Temple and Schur bounds for Cu₂Mn₂ as a triangle with a dangling site

Sites 1, 2 are Cu²⁺ (s = 1/2); sites 3, 4 are Mn²⁺ (s = 5/2). H = Σ J Sᵢ·Sⱼ over 4 bonds (model values, cm⁻¹):
J = 20 on 1–3, 2–3
J = −20 on 1–2
J = 2 on 3–4
Bound E(S), the lowest energy of total spin S, and find the ground state's spin.

Bounds are rounded outwards (lower ones down, upper ones up), and the squared elements w and the terms of Schur's sum are rounded up. Errors and differences come from the printed numbers.

With S(…) summing spins, H is H₀ = −20 S₁·S₂ + 20 S(1,2)·S₃ + 2 S(1,2,3)·S₄ plus V = −2 S₁·S₄ − 2 S₂·S₄. If S(1,2) and S(1,2,3) have spins a and b, H₀ has Kambe's levels ε = −20 a(a+1) + 9 b(b+1) + S(S+1) − 81.25. Piece by piece,
  −2 S₁·S₄ ≥ −2×(1/2)×(5/2) = −2.5
  −2 S₂·S₄ ≥ −2×(1/2)×(5/2) = −2.5
So V ≥ −2.5 − 2.5 = −5.

By Weyl, a sector's nth level is at least its nth ε − 5; ρ is this bound for n = 2. Its first Kambe state has ⟨H⟩ = η ≥ E, where each bond of V adds J × projection factors × the dot product of the groups it joins. V's squared elements w to other states follow from 6j symbols, and only nonzero ones are listed. Temple gives E ≥ η − Σw/(ρ − η) if η < ρ. The Schur complement gives E ≥ L if L < ρ and Σ w/(ε − 5 − L) ≤ η − L.

S = 1, 4 multiplets: (a, b) = (1, 3/2) at ε = −85.5, (1, 5/2) at −40.5, (0, 5/2) at −0.5, (1, 7/2) at 22.5.
  η = −85.5 − 2×(−1/5)×(−21/4) − 2×(−1/5)×(−21/4) = −89.7, and ρ = −45.5.
  To (1, 5/2) at −40.5: w = (−2 − 2)²×49/150 < 5.227
  Temple: E ≥ −89.7 − 5.227/44.2 ≥ −89.819.
  Schur: L = −89.818 works, as 5.227/44.318 ≤ 0.118 ≤ 0.118.

S = 2, 4 multiplets: (a, b) = (1, 3/2) at ε = −81.5, (1, 5/2) at −36.5, (0, 5/2) at 3.5, (1, 7/2) at 26.5.
  η = −81.5 − 2×(−1/5)×(−13/4) − 2×(−1/5)×(−13/4) = −84.1, and ρ = −41.5.
  To (1, 5/2) at −36.5: w = (−2 − 2)²×21/25 = 13.44
  Temple: E ≥ −84.1 − 13.44/42.6 ≥ −84.416.
  Schur: L = −84.414 works, as 13.44/42.914 ≤ 0.3132 ≤ 0.314.

Diagonalization certifies −89.802382 ≤ E(1) ≤ −89.802381. Errors from that upper end, relative to η − E ≈ −89.7 + 89.802381 = 0.102381, with Schur and Ritz keeping the lowest Kambe states exactly:
  Weyl: ≥ −90.5 (681%)
  Temple: ≥ −89.819 (16%)
  1 state: ≥ −89.818 (15%), ≤ −89.7 (100%)
  2 states: ≥ −89.802387 (<0.01%), ≤ −89.802335 (0.045%)
Second-order perturbation theory, −89.7 − 5.227/45 ≈ −89.816, is too low by 13% of η − E.

For other spins Weyl gives E(3) ≥ −80.5 from (1, 3/2), E(4) ≥ −72.5 from (1, 3/2), E(0) ≥ −47.5 from (1, 5/2), and no less for the rest. So S = 1 is lowest, by between −84.414 + 89.802381 = 5.388381 and −84.1 + 89.802382 = 5.702382 cm⁻¹.